Two strictly correlated electrons in a dot of 8 squares

In the continuous plane, the density ρ is constant on unit squares, listed with their lowest corners: A (1,0) 0.15, B (3,0) 0.1, C (0,1) 0.95, D (1,1) 0.25, E (2,1) 0.1, F (0,2) 0.2, G (1,2) 0.15, H (0,3) 0.1. Pairs at distance d repel with w = 1/√(d² + 1). V is the least mean repulsion of any plan, a joint distribution of the 2 positions with density ρ.

Bounds on V are rounded outwards (lower ones down, upper ones up), and the constant κ is rounded up. Gaps come from the printed numbers.

With ∫rρ = (2.05, 3.3) and ∫r²ρ ≈ 10.13, the mean d² of a pair is at most about 2(10.13 − 15.09/2) = 5.17, which would need a fixed centre of mass. As w is falling and convex in d², V ≥ 0.402.

A plan on cell centres becomes a continuous one, with the same distances, when all particles slide together across their cells. This one gives V ≤ 0.568:
probability | cells | d² | repulsion, rounded
0.1 | AC | 2 | 0.577
0.05 | AF | 5 | 0.408
0.1 | BC | 10 | 0.302
0.25 | CD | 1 | 0.707
0.1 | CE | 4 | 0.447
0.15 | CF | 1 | 0.707
0.15 | CG | 2 | 0.577
0.1 | CH | 4 | 0.447

For a lower bound, take any plan and round each coordinate up or down at random, independently and without bias, to a mesh of spacing h. That adds a variance of h²/6 on average, so if w″ ≤ κ the repulsion rises by at most κh²/6 for each pair and axis, or κh²/3 in all. Here w″ peaks at d² = 1.5, and κ = 0.203 suffices. Whatever the plan, each cell's weight goes equally to its corners, giving node occupations m. So for any potential u on the nodes, the rounded plan costs at least the mesh bound, Σmu + min(repulsion − Σu), minimized over all their configurations. For h = 1, with an optimal u rounded:
y = 0, x = 1, 2, 3, 4: m = 0.0375, 0.0375, 0.025, 0.025; u = 0.18, 0.141, 0.066, 0
y = 1, x = 0, 1, 2, 3, 4: m = 0.2375, 0.3375, 0.125, 0.05, 0.025; u = 0.31, 0.417, 0.248, 0.141, 0.034
y = 2, x = 0, 1, 2, 3: m = 0.2875, 0.3875, 0.125, 0.025; u = 0.349, 0.456, 0.287, 0.156
y = 3, x = 0, 1, 2: m = 0.075, 0.1125, 0.0375; u = 0.18, 0.219, 0.18
y = 4, x = 0, 1: m = 0.025, 0.025; u = 0.073, 0.088
Rounded down, Σmu is 0.6326 and the minimum is −0.1888, with particles at (1, 0) and (1, 2).

Finer meshes, with upper bounds from sliding plans across cells of side h (the best of which stands for V in gap/V), give
h | nodes | mesh bound | κh²/3, rounded up | V ≥ | V ≤ | gap/V | time
1 | 18 | 0.443 | 0.068 | 0.375 | 0.568 | 40% | 0.01 s
1/2 | 51 | 0.475 | 0.017 | 0.458 | 0.506 | 9.8% | 0.01 s
1/3 | 100 | 0.4817 | 0.0076 | 0.4741 | 0.4960 | 4.5% | 0.02 s
1/4 | 165 | 0.4839 | 0.0043 | 0.4796 | 0.4923 | 2.6% | 0.05 s
1/6 | 343 | 0.4857 | 0.0019 | 0.4838 | 0.4894 | 1.1% | 0.2 s
1/8 | 585 | 0.4862 | 0.0011 | 0.4851 | 0.4885 | 0.70% | 0.4 s

Averages over the finest plan (uncertified):
one electron in | its partner's position | distance
A, around (1.5, 0.5) | (0.6, 2.0) | 1.8
B, around (3.5, 0.5) | (0.8, 1.7) | 3.0
C, around (0.5, 1.5) | (1.6, 1.8) | 1.9
D, around (1.5, 1.5) | (0.1, 1.7) | 1.5
E, around (2.5, 1.5) | (0.4, 1.6) | 2.1
F, around (0.5, 2.5) | (0.9, 1.1) | 1.6
G, around (1.5, 2.5) | (0.4, 1.2) | 1.7
H, around (0.5, 3.5) | (0.8, 1.4) | 2.1